The number of promoted electrons in nitrogen dioxide from energy bounds alone

Nitrogen dioxide, NO₂, lies in the yz plane, with z pointing from N along the bisector of its two equal bonds. It has N–O = 1.19 Å and ∠ONO = 135°. Ĥ is the Coulomb Hamiltonian of 17 electrons (6 more are frozen) in 11 orbitals: 3a₁² 2b₂² 4a₁² 5a₁² 3b₂² 1b₁² 4b₂² 1a₂² 6a₁¹ of Hartree–Fock (ROHF) in cc-pVDZ, and the lowest 2 of the 3 virtual combinations closest to the STO-3G space. Its rounded integrals define a finite-basis problem, not the continuum one. Energies are in mEh, with totals counted from E(ROHF) = −204.041 Eh. The spin-averaged Fock levels are 3a₁ −1663 (57% on O), 2b₂ −1483 (67% on O), 4a₁ −912 (81% on O), 5a₁ −776 (60% on O), 3b₂ −773 (83% on O), 1b₁ −756 (53% on O), 4b₂ −544 (100% on O), 1a₂ −521 (100% on O), 6a₁ −223 (51% on N), 2b₁ 139 (53% on N) and 7a₁ 586 (52% on O). Percentages are uncertified weights of orbitals on sets of like atoms and, below, of vectors in excitations i → a of the ROHF determinant (only the largest are listed).

ψ is the lowest of 1391 ²A₁ states (in C₂v), and A is the number of promoted electrons, the total occupation of the orbitals that ROHF leaves empty. Operators are projected on these states. Enclose ⟨A⟩ in ψ from the concavity of the lowest energy of Ĥ + λA, using a sharp floor under the second level and these trial states, found anew at each λ in fixed orbitals: configuration interaction truncated by excitation rank. Bounds are rounded outwards. Widths are taken from the printed bounds; other table entries, intermediate steps and diagnostics use unrounded values.

As exceptions, the worked example's bounds on ⟨A⟩, its δ, each λ* and ratios quoted in the text come from the printed numbers. The Ritz bound U is rounded up, and Temple's L down.

The ROHF value is 0. A's spectrum lies between A₋ = 0 and A₊ = 4. With ψ as a trial state, the lowest ²A₁ level of Ĥ + λA obeys E₀(λ) ≤ E₀(0) + λ⟨A⟩. So ⟨A⟩ is enclosed by a Ritz bound U ≥ E₀(0) and Temple's L = E − σ²/(β − E) ≤ E₀(±λ), where E and σ are a trial state's mean energy and spread. β is the second level (at λ = 0, 69% 5a₁ → 6a₁) rounded down, and is proved by an untimed Cholesky factorization after lifting the lowest state. λ is in mEh.

CISDT (534 functions) has U = −126.5. At λ = 500, L = −83.87 − 69.361²/(279 + 83.87) ≈ −97.2, so ⟨A⟩ ≥ (−97.2 + 126.5)/500 ≈ 0.05. At λ = −100, L = −143.04 − 103.22²/(134 + 143.04) ≈ −181.5, so ⟨A⟩ ≤ (−126.5 + 181.5)/100 ≈ 0.55.
λ | E | σ | β | L | ⟨A⟩
−500 | −597.3 | 162 | −540 | −1056.5 | ≤ 1.86
−200 | −167.2 | 116 | −4 | −249.3 | ≤ 0.62
−100 | −143.0 | 103 | 134 | −181.5 | ≤ 0.55
−50 | −134.2 | 98.4 | 167 | −166.4 | ≤ 0.80
0 | −126.6 | 94.3 | 190 | −154.7 | –
100 | −114.2 | 87.4 | 221 | −137.1 | ≥ −0.11
200 | −104.4 | 81.8 | 242 | −123.8 | ≥ 0.01
500 | −83.9 | 69.4 | 279 | −97.2 | ≥ 0.05
1000 | −63.9 | 56.1 | 310 | −72.4 | ≥ 0.05

Summed over excited states, the uncertified curvature −E₀″(0) is χ = 2×0.0907²/465 (52% 4a₁ → 6a₁) + 2×0.140²/554 (30% 1b₁ → 2b₁) + 2×0.131²/1031 (31% 4a₁ → 7a₁) + 2×0.0963²/1126 (30% 3b₂ 1a₂ → 2b₁ 7a₁) + … ≈ 0.000429. If the uncertainty δ = U − L(0) = 28.2 and χ stayed constant, ±λ would give a width of 2δ/λ + χλ, which is least, 0.31, at λ* = √(56.4/0.000429) ≈ 360. At the two best λ, though, E − L is 13 and 38. Of the actual 0.50, rounding aside, about 76% comes from the errors of L, 17% from curvature and the rest from the error of U.

For each trial space, trying round λ in a range set by λ*, the excitation gap and A's spread, and with the width in units of 0.148, the distance from ROHF's 0 to the uncertified true 0.148:
trial | dimension | ms each | δ | λ* | best λ tried | lower | upper | width
ROHF | 1 | <0.1 | 1200 | 2400 | 1000, −100 | A₋ | A₊ | 27
CIS | 13 | 0.2 | 1200 | 2400 | 1000, −100 | A₋ | A₊ | 27
CISD | 123 | 0.8 | 130 | 780 | 1000, −100 | 0.0 | 1.9 | 13
CISDT | 534 | 10 | 28 | 360 | 500, −100 | 0.05 | 0.55 | 3.4
CISDTQ | 1133 | 120 | 3.6 | 130 | 200, −100 | 0.10 | 0.24 | 0.95

From CISDT to CISDTQ, δ shrinks 7.8-fold and the width 3.6-fold. The largest changes of occupation from ROHF are 1b₁ −0.038, 1a₂ −0.071, 6a₁ +0.041, 2b₁ +0.113 and 7a₁ +0.035 (uncertified).

Varying ∠ONO, with new orbitals but λ kept near its best value above, CISDTQ gives:
∠ONO | ROHF value | β − U | δ | λ | lower | upper
120° | 0 | 277 | 4.2 | 200, −100 | 0.10 | 0.26
135° | 0 | 319 | 3.6 | 200, −100 | 0.10 | 0.24
140° | 0 | 333 | 3.5 | 200, −100 | 0.10 | 0.23
160° | 0 | 296 | 3.9 | 200, −100 | 0.10 | 0.26